Temple and Schur bounds for Ni₄ as a cubane

All 4 sites are Ni²⁺ (s = 1). H = Σ J Sᵢ·Sⱼ over 6 bonds (model values, cm⁻¹):
J = 24 on 3–4
J = 20 on 1–2, 1–4, 2–3, 2–4
J = 16 on 1–3
Bound E(S), the lowest energy of total spin S, and find the ground state's spin.

Bounds are rounded outwards (lower ones down, upper ones up), and the squared elements w and the terms of Schur's sum are rounded up. Errors and differences come from the printed numbers.

With S(…) summing spins, H is H₀ = 16 S₁·S₃ + 20 S(1,3)·S₄ + 20 S(1,3,4)·S₂ plus V = 4 S₃·S₄. If S(1,3) and S(1,3,4) have spins a and b, H₀ has Kambe's levels ε = −2 a(a+1) + 10 S(S+1) − 72. Also 4 S₃·S₄ ≥ −4×1×(1 + 1) = −8.

By Weyl, a sector's nth level is at least its nth ε − 8; ρ is this bound for n = 2. Its first Kambe state has ⟨H⟩ = η ≥ E, where each bond of V adds J × projection factors × the dot product of the groups it joins. V's squared elements w to other states follow from 6j symbols, and only nonzero ones are listed. Temple gives E ≥ η − Σw/(ρ − η) if η < ρ. The Schur complement gives E ≥ L if L < ρ and Σ w/(ε − 8 − L) ≤ η − L.

S = 0, 3 multiplets: (a, b) = (2, 1) at ε = −84, (1, 1) at −76, (0, 1) at −72.
  η = −84 + 4×(1/2)×(−3) = −90, and ρ = −84.
  To (1, 1) at −76: w = 4²×5/12 < 6.667
  Temple: E ≥ −90 − 6.667/6 ≥ −91.112.
  Schur: L = −90.959 works, as 6.667/6.959 ≤ 0.9581 ≤ 0.959.

S = 1, 6 multiplets: (a, b) = (2, 1) at ε = −64, (2, 2) at −64, (1, 0) at −56, (1, 1) at −56, …
  η = −64 + 4×(1/2)×(−3) = −70. The lowest ε is degenerate, so Weyl's E ≥ −72 stands.

Diagonalization certifies −90.5831 ≤ E(0) ≤ −90.5830. Errors from that upper end, relative to η − E ≈ −90 + 90.583 = 0.583, with Schur and Ritz keeping the lowest Kambe states exactly:
  Weyl: ≥ −92 (243%)
  Temple: ≥ −91.112 (91%)
  1 state: ≥ −90.959 (64%), ≤ −90 (100%)
  2 states: ≥ −90.628 (7.7%), ≤ −90.531 (8.9%)
Second-order perturbation theory, −90 − 6.667/8 ≈ −90.833, is too low by 43% of η − E.

For other spins Weyl gives E(2) ≥ −32 from (2, 1), E(3) ≥ 28 from (2, 2), E(4) ≥ 108 from (2, 3). So S = 0 is lowest, by between −72 + 90.583 = 18.583 and −70 + 90.5831 = 20.5831 cm⁻¹.